Local energies for the spin-1/2 XXZ model on a cube

The bonds ⟨ij⟩ are 1–2, 1–4, 1–5, 2–3, 2–6, 3–4, 3–7, 4–8, 5–6, 5–8, 6–7, 7–8. H = Σ J [SᵢˣSⱼˣ + SᵢʸSⱼʸ + Δ SᵢᶻSⱼᶻ], in the sector whose total Sᶻ is N below its maximum. Enclose the lowest eigenvalue E₀ for
  (a) N = 4; J = 4; Δ = −2
  (b) N = 4; J = 4; Δ = 1
  (c) N = 4; J = 4; Δ = 3

Bounds are rounded outwards (lower ones down, upper ones up). Percentages come from the rounded numbers as printed.

(a) Turn sites 1, 3, 6 and 8 by π about z, which reverses the sign of the transverse terms (Marshall). No off-diagonal element is positive, so by Perron–Frobenius some ground state is nonnegative and has every symmetry. Up to the site permutations (1 2 3 7 8 5)(4 6), (1 3)(5 7) and (1 6)(4 7), and flipping all spins, the amplitudes (with their weights) are ψ₁ on ↓↓↓↓↑↑↑↑ (6), ψ₂ on ↓↓↓↑↓↑↑↑ (24), ψ₃ on ↓↓↓↑↑↓↑↑ (8), ψ₄ on ↓↓↓↑↑↑↑↓ (24), ψ₅ on ↓↓↑↑↑↑↓↓ (6), ψ₆ on ↓↑↓↑↑↓↑↓ (2). The weight w counts the configurations that share an amplitude. H is symmetric for the squared norm Σ wψ², and ⟨H⟩ = Σ wψ(Hψ)/Σ wψ². On the amplitudes, H acts as
  (Hψ)₁ = −8ψ₁ − 8ψ₄
  (Hψ)₂ = −4ψ₃ − 8ψ₄
  (Hψ)₃ = −12ψ₂
  (Hψ)₄ = −2ψ₁ − 8ψ₂ + 8ψ₄ − 4ψ₅ − 2ψ₆
  (Hψ)₅ = −16ψ₄ + 8ψ₅
  (Hψ)₆ = −24ψ₄ + 24ψ₆
The row sums are −16, −12, −12, −8, −8, 0, so E₀ ≥ −16 (Gershgorin).

For any positive ψ, the lowest level is a weighted average of the entry-by-entry ratios Hψ/ψ, as the overlap of ψ with that nonnegative ground state shows. So the least ratio is a lower bound (Barta), while ⟨H⟩ is an upper bound. ψ = (2, 1, 1, 1, 1, 1) gives Hψ = (−24, −12, −12, −10, −8, 0), with ratios −12, −12, −12, −10, −8, 0. The least gives E₀ ≥ −12, and ⟨H⟩ = (−288 − 288 − 96 − 240 − 48)/(24 + 24 + 8 + 24 + 6 + 2) = −120/11 ≤ −10.9090.

ψ = (14, 7, 8, 6, 5, 5) gives Hψ = (−160, −80, −84, −66, −56, −24), with ratios of about −11.43, −11.43, −10.5, −11, −11.2, −4.8. The least gives E₀ ≥ −80/7 ≥ −11.4286, and ⟨H⟩ = (−13440 − 13440 − 5376 − 9504 − 1680 − 240)/(1176 + 1176 + 512 + 864 + 150 + 50) = −5460/491 ≤ −11.1201.

ψ = (30, 14, 15, 12, 10, 9) gives Hψ = (−336, −156, −168, −134, −112, −72), with ratios of about −11.2, −11.14, −11.2, −11.17, −11.2, −8. The least gives E₀ ≥ −56/5 = −11.2, and ⟨H⟩ = (−60480 − 52416 − 20160 − 38592 − 6720 − 1296)/(5400 + 4704 + 1800 + 3456 + 600 + 162) ≤ −11.1440.

Hence −11.2 ≤ E₀ ≤ −11.1440, a gap of 1.8% of the trial energy's depth below the best unsymmetrized configuration (at −8). Numerically (uncertified) E₀ ≈ −11.1472, so the lower bound has 94% of the slack.

(b) Now
  (Hψ)₁ = 4ψ₁ − 8ψ₄
  (Hψ)₂ = −4ψ₃ − 8ψ₄
  (Hψ)₃ = −12ψ₂
  (Hψ)₄ = −2ψ₁ − 8ψ₂ − 4ψ₄ − 4ψ₅ − 2ψ₆
  (Hψ)₅ = −16ψ₄ − 4ψ₅
  (Hψ)₆ = −24ψ₄ − 12ψ₆
The row sums are −4, −12, −12, −20, −20, −36, so E₀ ≥ −36.

ψ = (1, 1, 1, 2, 2, 6) gives Hψ = (−12, −20, −12, −38, −40, −120), with ratios −12, −20, −12, −19, −20, −20. The least gives E₀ ≥ −20, and ⟨H⟩ = (−72 − 480 − 96 − 1824 − 480 − 1440)/(6 + 24 + 8 + 96 + 24 + 72) = −2196/115 ≤ −19.0956.

ψ = (8, 11, 7, 23, 24, 76) gives Hψ = (−152, −212, −132, −444, −464, −1464), with ratios of about −19, −19.27, −18.86, −19.30, −19.33, −19.26. The least gives E₀ ≥ −58/3 ≥ −19.3334, and ⟨H⟩ = (−7296 − 55968 − 7392 − 245088 − 66816 − 222528)/(384 + 2904 + 392 + 12696 + 3456 + 11552) ≤ −19.2801.

Hence −19.3334 ≤ E₀ ≤ −19.2801, a gap of 0.73% of the trial energy's depth below the best unsymmetrized configuration (at −12). Numerically E₀ ≈ −19.2804, so the lower bound has over 99% of the slack.

(c) Now
  (Hψ)₁ = 12ψ₁ − 8ψ₄
  (Hψ)₂ = −4ψ₃ − 8ψ₄
  (Hψ)₃ = −12ψ₂
  (Hψ)₄ = −2ψ₁ − 8ψ₂ − 12ψ₄ − 4ψ₅ − 2ψ₆
  (Hψ)₅ = −16ψ₄ − 12ψ₅
  (Hψ)₆ = −24ψ₄ − 36ψ₆
The row sums are 4, −12, −12, −28, −28, −60, so E₀ ≥ −60.

ψ = (1, 1, 1, 1, 1, 6) gives Hψ = (4, −12, −12, −38, −28, −240), with ratios 4, −12, −12, −38, −28, −40. The least gives E₀ ≥ −40, and ⟨H⟩ = (24 − 288 − 96 − 912 − 168 − 2880)/(6 + 24 + 8 + 24 + 6 + 72) = −216/7 ≤ −30.8571.

ψ = (1, 1, 1, 2, 2, 17) gives Hψ = (−4, −20, −12, −76, −56, −660), with ratios of about −4, −20, −12, −38, −28, −38.82. The least gives E₀ ≥ −660/17 ≥ −38.8236, and ⟨H⟩ = (−24 − 480 − 96 − 3648 − 672 − 22440)/(6 + 24 + 8 + 96 + 24 + 578) = −855/23 ≤ −37.1739.

ψ = (2, 2, 1, 8, 5, 85) gives Hψ = (−40, −68, −24, −306, −188, −3252), with ratios of about −20, −34, −24, −38.25, −37.6, −38.26. The least gives E₀ ≥ −3252/85 ≥ −38.2589, and ⟨H⟩ = (−480 − 3264 − 192 − 58752 − 5640 − 552840)/(24 + 96 + 8 + 1536 + 150 + 14450) ≤ −38.1928.

Hence −38.2589 ≤ E₀ ≤ −38.1928, a gap of 3.0% of the trial energy's depth below the best unsymmetrized configuration (at −36). Numerically E₀ ≈ −38.2102, so the lower bound has 74% of the slack.